Bottom of the lowest band, from local energies, in an orthorhombic lattice with space group Pnna

A particle in the infinite continuum has H = −∇² + V, where

V = 2 C₁ + 2.5 C₂ + 1.5 C₃
C₁ = sin x sin z
C₂ = cos y cos z
C₃ = cos x sin y sin z

The coordinates are the phases bᵢ·r of the cell's reciprocal basis, so ∇² = ∂x² + 1.5∂y² + 2∂z², with energies in units of ħ²b₁²/2m. Reciprocal vectors G = (h, j, l) have integer entries, and |G|² = h² + 1.5j² + 2l². Bound the least energy E₀, which is measured from V's mean.

Bounds are rounded outwards (lower ones down, upper ones up). Percentages come from the printed numbers.

Term by term V ≥ −(2×1 + 2.5×1 + 1.5×1) = −6, and subdividing the cell proves V ≥ v = −3.21. To improve on E₀ ≥ −3.21, write H = (∇ + ∇S)†·(∇ + ∇S) + ε, with S real and periodic. Here ε = V + ∇²S − |∇S|² is the local energy of exp(−S). The first term is nonnegative and annihilates exp(−S), so min ε ≤ E₀ ≤ max ε (Barta).

Build S from C₁, C₂ and C₃. Each symmetrized wave C below has −∇²C = tC, so its coefficient in ∇Cᵢ·∇Cⱼ is that in CᵢCⱼ times (tᵢ + tⱼ − t)/2.

wave | t | size at most
C₁ | 3 | 1
C₂ | 3.5 | 1
C₃ | 4.5 | 1
C₄ = cos 2x | 4 | 1
C₅ = sin 2x sin y | 5.5 | 1
C₆ = cos 2y | 6 | 1
C₇ = cos 2z | 8 | 1
C₈ = cos 2x cos 2y | 10 | 1
C₉ = sin x cos y sin 2z | 10.5 | 1
C₁₀ = cos 2x cos 2z | 12 | 1
C₁₁ = sin 2x sin y cos 2z | 13.5 | 1
C₁₂ = cos 2y cos 2z | 14 | 1
C₁₃ = cos x sin 2y sin 2z | 15 | 1
C₁₄ = cos 2x cos 2y cos 2z | 18 | 1

C₁² = 1/4 − (1/4) C₄ − (1/4) C₇ + (1/4) C₁₀, so |∇C₁|² = 3/4 − (1/4) C₄ + (1/4) C₇ − (3/4) C₁₀
C₁C₂ = (1/2) C₉, so ∇C₁·∇C₂ = −C₉
C₁C₃ = (1/4) C₅ − (1/4) C₁₁, so ∇C₁·∇C₃ = (1/4) C₅ + (3/4) C₁₁
C₂² = 1/4 + (1/4) C₆ + (1/4) C₇ + (1/4) C₁₂, so |∇C₂|² = 7/8 + (1/8) C₆ − (1/8) C₇ − (7/8) C₁₂
C₂C₃ = (1/4) C₁₃, so ∇C₂·∇C₃ = −(7/8) C₁₃
C₃² = 1/8 + (1/8) C₄ − (1/8) C₆ − (1/8) C₇ − (1/8) C₈ − (1/8) C₁₀ + (1/8) C₁₂ + (1/8) C₁₄, so |∇C₃|² = 9/16 + (5/16) C₄ − (3/16) C₆ − (1/16) C₇ + (1/16) C₈ + (3/16) C₁₀ − (5/16) C₁₂ − (9/16) C₁₄

For S = s₁C₁ + s₂C₂ + s₃C₃, ε has mean −0.75 s₁² − 0.875 s₂² − 0.5625 s₃², and its terms include C₁ times 2 − 3 s₁, C₂ times 2.5 − 3.5 s₂ and C₃ times 1.5 − 4.5 s₃.

The coefficients 2/3, 5/7 and 1/3 would make ∇²S cancel V. Tuned for a term-by-term estimate, S = 0.41 C₁ + 0.53 C₂ + 0.33 C₃ gives
ε = −0.43311875 + 0.77 C₁ + 0.645 C₂ + 0.015 C₃ + 0.00799375 C₄ − 0.06765 C₅ − 0.01469375 C₆ − 0.00010625 C₇ − 0.00680625 C₈ + 0.4346 C₉ + 0.10565625 C₁₀ − 0.20295 C₁₁ + 0.27981875 C₁₂ + 0.306075 C₁₃ + 0.06125625 C₁₄.
The waves add up to at most 2.9177 in size, so E₀ ≥ −3.351, which is no better than v.

Tuned for the true minimum, S = 0.44 C₁ + 0.5 C₂ + 0.22 C₃ gives
ε = −0.391175 + 0.68 C₁ + 0.75 C₂ + 0.51 C₃ + 0.033275 C₄ − 0.0484 C₅ − 0.022175 C₆ − 0.014125 C₇ − 0.003025 C₈ + 0.44 C₉ + 0.136125 C₁₀ − 0.1452 C₁₁ + 0.233875 C₁₂ + 0.1925 C₁₃ + 0.027225 C₁₄.
At (π/2, 0, 3π/2), ε ≈ −1.180, and subdivision proves −1.189 ≤ ε ≤ 1.02 everywhere.

Since min ε is concave in S, it can be maximized numerically, and then proved by subdivision. The listed waves join S in order of their terms' sizes in the last ε above. The shortfall is measured from the upper end of −0.7354 ≤ E₀ ≤ −0.7353, which Ritz's method and a Schur complement give in 561 fully symmetric functions (the ground state is positive, so it has that symmetry).

waves in S | rounded coefficients of C₁, C₂, C₃ | E₀ ≥ | relative shortfall | time
C₁, C₂ and C₃ | 0.45, 0.50, 0.22 | −1.178 | 60% | 81 ms
+ C₉, C₁₂ | 0.49, 0.58, 0.27 | −1.038 | 41% | 0.4 s
+ C₁₀, C₁₁, C₁₃ | 0.55, 0.61, 0.28 | −0.928 | 26% | 1.3 s
+ C₄, C₅, C₆, C₇, C₈, C₁₄ | 0.55, 0.61, 0.28 | −0.846 | 15% | 2.7 s
+ 14 more from the previous row's ε | 0.59, 0.64, 0.30 | −0.768 | 4.4% | 1.1 s

The dual of the first row minimizes the energy over densities subject only to the uncertainty relation ⟨−∇²⟩ ≥ (9/4) ⟨C₁⟩²/⟨3/4 − (1/4) C₄ + (1/4) C₇ − (3/4) C₁₀⟩ and those for other mixtures of C₁, C₂ and C₃. These means are uncertified:

mean of | relaxed density | ground state
C₁ | −0.39 | −0.26
C₂ | −0.40 | −0.28
C₃ | 0 | −0.062
−∇² | 0.61 | 0.57

Second-order perturbation theory gives −2²×(1/4)/3 − 2.5²×(1/4)/3.5 − 1.5²×(1/8)/4.5 ≈ −0.8423, which is provably too low, by about 15% of |E₀|.